Spin-3/2 Ising model on the maple-leaf lattice, with J₁, J₁′, J₁″ and D

The infinite maple-leaf lattice consists of the integer points (x, y) with x + 3y not divisible by 7, with metric R² = x² + xy + y². Each site has a doubled spin S = ±1 or ±3, and H = Σ J SᵢSⱼ + Σ D Sᵢ², counting each pair once, with couplings labelled by symmetry class.

class | R² | example | pairs per site
1 | 1 | (1,0) to (2,0) | 1
1′ | 1 | (1,0) to (0,1) | 1
1″ | 1 | (0,1) to (1,1) | 1/2

Bound the ground-state energy per site, E₀, for (J₁, J₁′, J₁″, D) = (3, 2, 1, 3), (6, 3, −1, 1), (4, 1, −3, 2) and (12, 5, 10, 11).

With spatial averages Q = ⟨S²⟩ and C = ⟨SᵢSⱼ⟩, the energy per site is E = J₁C₁ + J₁′C₁′ + (1/2)J₁″C₁″ + DQ. An inequality that holds in every state of a small cluster can be averaged over all the cluster's symmetry images. That makes it a linear constraint on these moments in any configuration, periodic or not. Below, a, b, c, … are the values on a cluster's sites, in order, and brackets give the classes of their pairs. Each step adds a constraint that the last optimum violates, and minimizes E again. The steps were picked from a wider search, with the final certificate known.

For (3, 2, 1, 3), E = 3Q + 3C₁ + 2C₁′ + (1/2)C₁″. Term by term, E ≥ −93/2 at the moments (Q, C₁, C₁′, C₁″) = (1, −9, −9, −9).
On the pair a (1,0), b (2,0) [in class 1], ⟨(a+b)²⟩ = 2Q + 2C₁, so L₁ = Q + C₁ ≥ 0. It was −8 at the last optimum; now linear programming gives E ≥ −45/2 at (1, −1, −9, −9).
On (1,0), (0,1) [in class 1′], ⟨(a+b)²⟩ = 2Q + 2C₁′, so L₂ = Q + C₁′ ≥ 0. It was −8, but (9, −9, −9, −9) still reaches −45/2.
On the equilateral triangle a (1,0), b (2,0), c (1,1) [all pairs in class 1], ⟨(a+b+c)²⟩ = 3Q + 6C₁ ≥ 1, as the sum is odd, so L₃ = −1 + 3Q + 6C₁ ≥ 0. It was −28; now E ≥ −17/2 at (9, −13/3, −9, −9).
On (1,0), (0,1), (1,1) [ac in class 1; ab in 1′; bc in 1″], (3a+3b+c)² ≥ 1 gives L₄ = −1 + 19Q + 6C₁ + 18C₁′ + 6C₁″ ≥ 0. It was −72; now E ≥ −5/2 at (9, −13/3, −9, 3).
On the sites of L₃, ab + ac + bc ≥ −9 in all 4³ states, so L₅ = 3 + C₁ ≥ 0. It was −4/3; now E ≥ −29/18 at (19/3, −3, −19/3, 19/9).
On the sites of L₄, 3a² + 3b² + 6ab + 2ac + 2bc ≥ 0 in all 4³ states, so L₆ = 3Q + C₁ + 3C₁′ + C₁″ ≥ 0. It was −8/9; now E ≥ −7/6 at (19/3, −3, −19/3, 3).
The certificate is E + 7/6 = (1/2)L₂ + (1/3)L₃ + (1/2)L₅ + (1/2)L₆, in which no term is negative. From above, a search of periodic cells suggests S = −1 where x − 4y ≡ 3, 6, 12 mod 21; S = +1 for 2, 8, 11; S = −3 for 1, 4, 10, 13, 16, 19; otherwise S = +3 (18-site cell). Per cell SᵢSⱼ sums to −54 over 18, −114 over 18 and 27 over 9 pairs, which matches the optimum, so E₀ = −7/6.
Relative to the ordering energy (a uniformly random configuration’s energy minus this one’s), 15 + 7/6 = 97/6, the gap went 280%, 132%, 132%, 45%, 8.2%, 2.7%, 0, and dropping one constraint reopens it to 6.2% (L₂), 21% (L₃), 4.1% (L₅) or 2.7% (L₆). For general couplings the multipliers are (2J₁′ − 3J₁″)/2 on L₂, (D − J₁′)/3 on L₃, (2J₁ + 4J₁′ − J₁″ − 4D)/2 on L₅ and J₁″/2 on L₆. Varying D alone, the proof holds for 2 ≤ D ≤ 13/4. Below 2 the structure is beaten by S = −3 where 2x − y ≡ 1, 2, 5, 6, 10, 11 mod 14; otherwise S = +3 (12-site cell), with moments (9, −3, −9, 3).

For (6, 3, −1, 1), E = Q + 6C₁ + 3C₁′ − (1/2)C₁″. With L₁ to L₆, E ≥ −81/2 at (9, −3, −9, 9).
On the sites of L₄, (3a+3b−c)² ≥ 1 gives L₇ = −1 + 19Q − 6C₁ + 18C₁′ − 6C₁″ ≥ 0. It was −28; now E ≥ −229/6 at (9, −3, −9, 13/3).
On the sites of L₄, 3a² + 3b² + 6ab − 2ac − 2bc ≥ 0 in all 4³ states, so L₈ = 3Q − C₁ + 3C₁′ − C₁″ ≥ 0. It was −4/3; now E ≥ −75/2 at (9, −3, −9, 3).
The certificate is E + 75/2 = (13/2)L₅ + (1/2)L₈ + (1/2)(9 − Q) + (3/2)(9 + C₁′). Take S = −3 where 2x − y ≡ 1, 2, 5, 6, 10, 11 mod 14; otherwise S = +3 (12-site cell). Per cell SᵢSⱼ sums to −36 over 12, −108 over 12 and 18 over 6 pairs, which matches the optimum, so E₀ = −75/2.
Relative to the ordering energy, 5 + 75/2 = 85/2, the gap went 7.1%, 1.6%, 0, and dropping one constraint reopens it to 20% (L₅) or 1.6% (L₈). As C₁″ = 3 − L₅ − L₈ − 3(9 − Q) + 3(9 + C₁′), any configuration within ε of E₀ has 3 − 6ε ≤ C₁″ ≤ 3 + 2ε.

For (4, 1, −3, 2), E = 2Q + 4C₁ + C₁′ − (3/2)C₁″. With L₁ to L₈, E ≥ −103/6 at (19/3, −3, −13/3, 9).
On (0,1), (1,1) [in class 1″], ⟨(a−b)²⟩ = 2Q − 2C₁″, so L₉ = Q − C₁″ ≥ 0. It was −8/3; now E ≥ −29/2 at (9, −3, −7, 9).
On the sites of L₄, 3a² + 9b² + 3c² + 12ab − 8ac − 12bc ≥ −9 in all 4³ states, so L₁₀ = 9 + 15Q − 8C₁ + 12C₁′ − 12C₁″ ≥ 0. It was −24; now E ≥ −79/6 at (19/3, −3, −13/3, 19/3).
On the sites of L₄, 3b² + 3c² + 2ab − 2ac − 6bc ≥ 0 in all 4³ states, so L₁₁ = 3Q − C₁ + C₁′ − 3C₁″ ≥ 0. It was −4/3; now E ≥ −77/6 at (19/3, −3, −5, 17/3).
The certificate is E + 77/6 = (5/48)L₃ + (33/8)L₅ + (1/16)L₁₀ + (1/4)L₁₁. Take S = −1 where 2x − y ≡ 1, 6 mod 14; S = +1 for 8, 13; S = −3 for 2, 5, 10, 11; otherwise S = +3 (12-site cell). Per cell SᵢSⱼ sums to −36 over 12, −60 over 12 and 34 over 6 pairs, which matches the optimum, so E₀ = −77/6.
Relative to the ordering energy, 10 + 77/6 = 137/6, the gap went 19%, 7.3%, 1.5%, 0, and dropping one constraint reopens it to 2.9% (L₃), 24% (L₅), 1.1% (L₁₀) or 1.5% (L₁₁). The simpler choice of S = +3 where 2x − y ≡ 1, 6 mod 7; otherwise S = −3 (6-site cell) has moments (9, −3, −3, 9), so the certificate's nonzero terms are L₃ = 8 and L₁₀ = 24, and it lies (5/48)·8 + (1/16)·24 = 7/3 above the lower bound.

For (12, 5, 10, 11), E = 11Q + 12C₁ + 5C₁′ + 5C₁″. With L₁ to L₁₁, E ≥ −247/9 at (1, −1/3, 19/9, −9).
On the sites of L₄, (a+b+c)² ≥ 1 gives L₁₂ = −1 + 3Q + 2C₁ + 2C₁′ + 2C₁″ ≥ 0. It was −112/9; now E ≥ 11/3 at (1, −1/3, −1, 1/3).
The certificate is E − 11/3 = (7/6)L₃ + (5/2)L₁₂. Take S = −1 where x − 4y ≡ 3, 6, 12 mod 21; S = +1 for 9, 15, 18; S = −3 for 2, 5, 8, 11, 17, 20; otherwise S = +3 (18-site cell). Per cell SᵢSⱼ sums to −54 over 18, −18 over 18 and −45 over 9 pairs, and the moments are (19/3, −3, −1, −5), so E₀ = 11/3.
Relative to the ordering energy, 55 − 11/3 = 154/3, the gap went 61%, 0, and dropping one constraint reopens it to 23% (L₃) or 61% (L₁₂). In this structure (0,3), (0,6), (0,9), (0,12), (0,15) and (0,18) and their periodic copies can each change at no cost, and no two share a term, so the residual entropy is at least (1/3) ln 2 per site.

The searches whose results were kept took 0.2 s.